Onsager's bound for 55 ions in a round harmonic trap

55 classical point ions move in three dimensions: 20 of kind A (charge q = 3, stiffness s = 1), 8 of kind B (charge q = 2, stiffness s = 3), 25 of kind C (charge q = 1, stiffness s = 4) and 2 of kind D (charge q = 1, stiffness s = 6). A pair at distance r has the energy qq′/r, and the trap gives each particle qsρ²/2, where ρ is its distance from the centre. Enclose the lowest energy E₀.

Bounds are rounded outwards (lower ones down, upper ones up). Percentage gaps come from the printed bounds, and shares of the gap are rounded so that they add up.

Onsager's idea is to smear each charge over a ball of radius a. By Newton's theorem that can only lower the repulsions, and it adds the self-energy 3q²/(5a). The result is a charged fluid, whose energy is convex in its density, so it can't lie below the fluid's equilibrium.

The fluid. A layer that encloses the charge y balances at ρ³ = y/s, and adds (3/2)(sy²)^(1/3) per unit charge, whose integral is 0.9(sy⁵)^(1/3). Stiffer kinds lie inside, with empty gaps between them.
kind | y | ρ | energy
D | 0 to 2 | 0 to 0.693 | 5.2
C | 2 to 27 | 0.794 to 1.89 | 342.6
B | 27 to 43 | 2.08 to 2.429 | 369.6
A | 43 to 103 | 3.503 to 4.688 | 1561.9
The total is 2279.3.

Smearing also raises a particle's trap energy by (3/10)qsa². The two costs are least at a³ = q/s, when the ball has the fluid's density, and then total 0.9q²/a. The table uses the unrounded a.
kind | a | cost each | cost in all
A | 1.4422 | 5.61623 | 112.3
B | 0.8736 | 4.12097 | 33.0
C | 0.63 | 1.42866 | 35.7
D | 0.5503 | 1.63541 | 3.3
Subtracting 184.3 gives E₀ ≥ 2095.0.

The best of 300 numerical descents gives 2095.0 ≤ E₀ ≤ 2117.5. Its particles lie at these ρ:
kind | fluid | crystal | 2a | median distance to the nearest particle of any kind
A | 3.50–4.69 | 20 at 4.00–4.06 | 2.88 | 2.45
B | 2.08–2.43 | 8 at 2.07–2.10 | 1.75 | 1.25
C | 0.79–1.89 | 4 at 0.93–0.99, 21 at 1.47–1.72 | 1.26 | 1.00
D | 0.00–0.69 | 2 at 0.42 | 1.10 | 0.84

Overlapping balls account for 0.7% of the gap (uncertified, from unrounded values): 42 BC pairs within 1.50, the closest at 1.23 (0.2%); 54 CC pairs within 1.26, the closest at 0.98 (0.4%); 12 CD pairs within 1.18, the closest at 1.03 (under 0.1%) and 1 DD pair within 1.10, the closest at 0.84 (0.1%). The rest is the smeared crystal's energy above the fluid's. Relative to the correlation energy, 161.8, by which the crystal undercuts the 2279.3 of the fluid, the gap is 14%. Other shapes, each at its best size, do no better:
smearing | lower bound | gap
hollow spheres | 2085.8 | 20%
Gaussian clouds | 2088.8 | 18%
balls of one radius, 1.028 | 2070.1 | 29%

By the virial theorem the trap holds a third of E₀, so in any ground state its energy is between 698.3 and 705.9.